Closed walks for free fermions on an infinite decorated chain of three sites per cell

Each site has one fermion mode, and the number of particles is free. H is the sum of h over all shifts of the site numbers by multiples of 3. Enclose the ground-state energy per cell, e₀, for
  (a) h = (−c₁†c₂ + c₁†c₃ − c₁†c₄ − 2c₂†c₄ + c₂†c₅ − 2c₂†c₆ + h.c.)
  (b) h = (−c₁†c₂ + c₁†c₃ − c₁†c₄ + c₂†c₄ − c₂†c₅ − c₂†c₆ + h.c.) + c₁†c₁ + 2c₃†c₃
  (c) h = (−c₁†c₂ − 2c₁†c₃ − 2c₁†c₄ + c₂†c₄ − 2c₂†c₅ + c₂†c₆ + h.c.)

Bounds, including intermediate ones, are rounded outwards (lower ones down, upper ones up). Percentages come from the rounded numbers as printed.

(a) Let T be the one-particle matrix, with traces per cell. Filling its negative levels gives e₀ = (tr T − S)/2, with S = tr |T|. S is bounded through the traces of powers of T, which are sums over closed walks. Here tr T = 0. Applied to each site's unit vector, T, T² and T³ give the nonzero amplitudes (with × marking repeats)
  site 1: {−2, −1 ×3, 1}, {−2, −1, 1 ×3, 2 ×2, 4, 8}, {−26, −16, −8 ×2, −5, −4, −2 ×3, −1 ×3, 1 ×2, 2 ×2, 4, 12}
  site 2: {−2 ×2, −1, 1 ×2}, {−3, −2 ×3, 1 ×2, 2 ×2, 11}, {−26, −24, −16, −5, −4 ×3, −2 ×3, −1, 1 ×2, 2 ×2, 12, 18 ×2}
  site 3: {−2, 1}, {−3, −2 ×2, −1, 1, 4, 5}, {−24, −4 ×2, −2 ×2, 1 ×2, 2 ×2, 5 ×2, 8, 12}
Their squared norms add up to tr T² = 8 + 11 + 5 = 24, tr T⁴ = 96 + 152 + 60 = 308 and tr T⁶ = 1286 + 2396 + 884 = 4566. By Hölder's inequality, √((tr T²)³/tr T⁴) ≤ S ≤ √(n tr T²) for n sites. That is √(24³/308) ≤ S ≤ √(3·24), or 6.6994 ≤ S ≤ 8.4853.

By the rows' sums of absolute values, every level has a size x between 0 and 7. Sum over the levels a polynomial that is nonnegative there, and whose only odd power is x:
  (2x − 5)²(7 − x)(x + 12) = −4x⁴ + 411x² − 1805x + 2100, so S ≤ (−4·308 + 411·24 + 2100·3)/1805 ≤ 8.2726
  (x² − 6x + 8)²(x² + 12x + 44) = x⁶ − 48x⁴ + 1200x² − 3456x + 2816, so S ≤ (4566 − 48·308 + 1200·24 + 2816·3)/3456 = 4505/576 ≤ 7.8212
Finally, e₀ = −S/2.

Hence −3.9106 ≤ e₀ ≤ −3.3497, a gap of 17% of the upper bound's depth below the spectrum's mean (at 0). A grid of wavevectors gives −3.711 (uncertified).

(b) Here tr T = 3. Applied to each site's unit vector, T, T² and T³ give the nonzero amplitudes
  site 1: {−1 ×3, 1 ×3}, {−3 ×3, −2, −1, 1 ×2, 2 ×3, 6}, {−15 ×2, −13, −5, −3 ×2, −1 ×3, 1, 3, 6 ×2, 7, 8, 12, 19}
  site 2: {−1 ×4, 1}, {−3, −2, −1 ×3, 1 ×3, 2 ×2, 5}, {−13, −11 ×2, −5 ×2, −3, −2, −1 ×3, 1 ×2, 3 ×3, 7, 8, 12}
  site 3: {−1, 1, 2}, {−1 ×2, 1, 2, 6}, {−5, −3, −2, −1 ×4, 1 ×3, 8, 15}
So tr T² = 6 + 5 + 6 = 17, tr T⁴ = 82 + 52 + 43 = 177 and tr T⁶ = 1365 + 763 + 334 = 2462. By Hölder's inequality, √(17³/177) ≤ S ≤ √(3·17), or 5.2684 ≤ S ≤ 7.1415.

Now x ≤ 6:
  (x − 2)²(6 − x)(x + 10) = −x⁴ + 72x² − 256x + 240, so S ≤ (−177 + 72·17 + 240·3)/256 = 1767/256 ≤ 6.9024
  (x² − 6x + 8)²(x² + 12x + 44) = x⁶ − 48x⁴ + 1200x² − 3456x + 2816, so S ≤ (2462 − 48·177 + 1200·17 + 2816·3)/3456 ≤ 6.6013
  x(x − 3)²(6 − x)(2x² + 24x + 81) = −2x⁶ + 117x⁴ − 2349x² + 4374x, so S ≥ (2·2462 − 117·177 + 2349·17)/4374 ≥ 5.5208
Finally, e₀ = (3 − S)/2.

Hence −1.8007 ≤ e₀ ≤ −1.2604, a gap of 20% of the upper bound's depth below the spectrum's mean (at 3/2). A grid of wavevectors gives −1.646.

(c) Here tr T = 0. Applied to each site's unit vector, T, T² and T³ give the nonzero amplitudes
  site 1: {−2 ×3, −1, 1}, {−4 ×2, −1 ×2, 1, 2, 3, 4 ×4, 14}, {−50 ×2, −26, −24, −12, −8 ×3, −5, −4, −2 ×2, 6 ×2, 8, 12, 13, 32}
  site 2: {−2 ×2, −1, 1 ×2}, {−4 ×2, −2 ×2, −1 ×2, 2, 4 ×3, 11}, {−38 ×2, −24, −12, −8 ×2, −5, −4, 4, 6 ×2, 7 ×3, 8, 12, 13, 32}
  site 3: {−2, 1}, {−2 ×2, 1, 3, 4, 5}, {−26, −8 ×3, −4 ×3, −2 ×2, 4, 7 ×3}
So tr T² = 14 + 11 + 5 = 30, tr T⁴ = 308 + 215 + 59 = 582 and tr T⁶ = 8110 + 5413 + 1087 = 14610. By Hölder's inequality, √(30³/582) ≤ S ≤ √(3·30), or 6.8111 ≤ S ≤ 9.4869.

Now x ≤ 8:
  (x − 3)²(8 − x)(x + 14) = −x⁴ + 139x² − 726x + 1008, so S ≤ (−582 + 139·30 + 1008·3)/726 = 1102/121 ≤ 9.1075
  (x² − 7x + 10)²(x² + 14x + 59) = x⁶ − 68x⁴ + 2211x² − 6860x + 5900, so S ≤ (14610 − 68·582 + 2211·30 + 5900·3)/6860 ≤ 8.6100
  x(x − 4)²(8 − x)(x² + 16x + 72) = −x⁶ + 104x⁴ − 3712x² + 9216x, so S ≥ (14610 − 104·582 + 3712·30)/9216 ≥ 7.1009
Finally, e₀ = −S/2.

Hence −4.3050 ≤ e₀ ≤ −3.5504, a gap of 21% of the upper bound's depth below the spectrum's mean (at 0). A grid of wavevectors gives −4.166.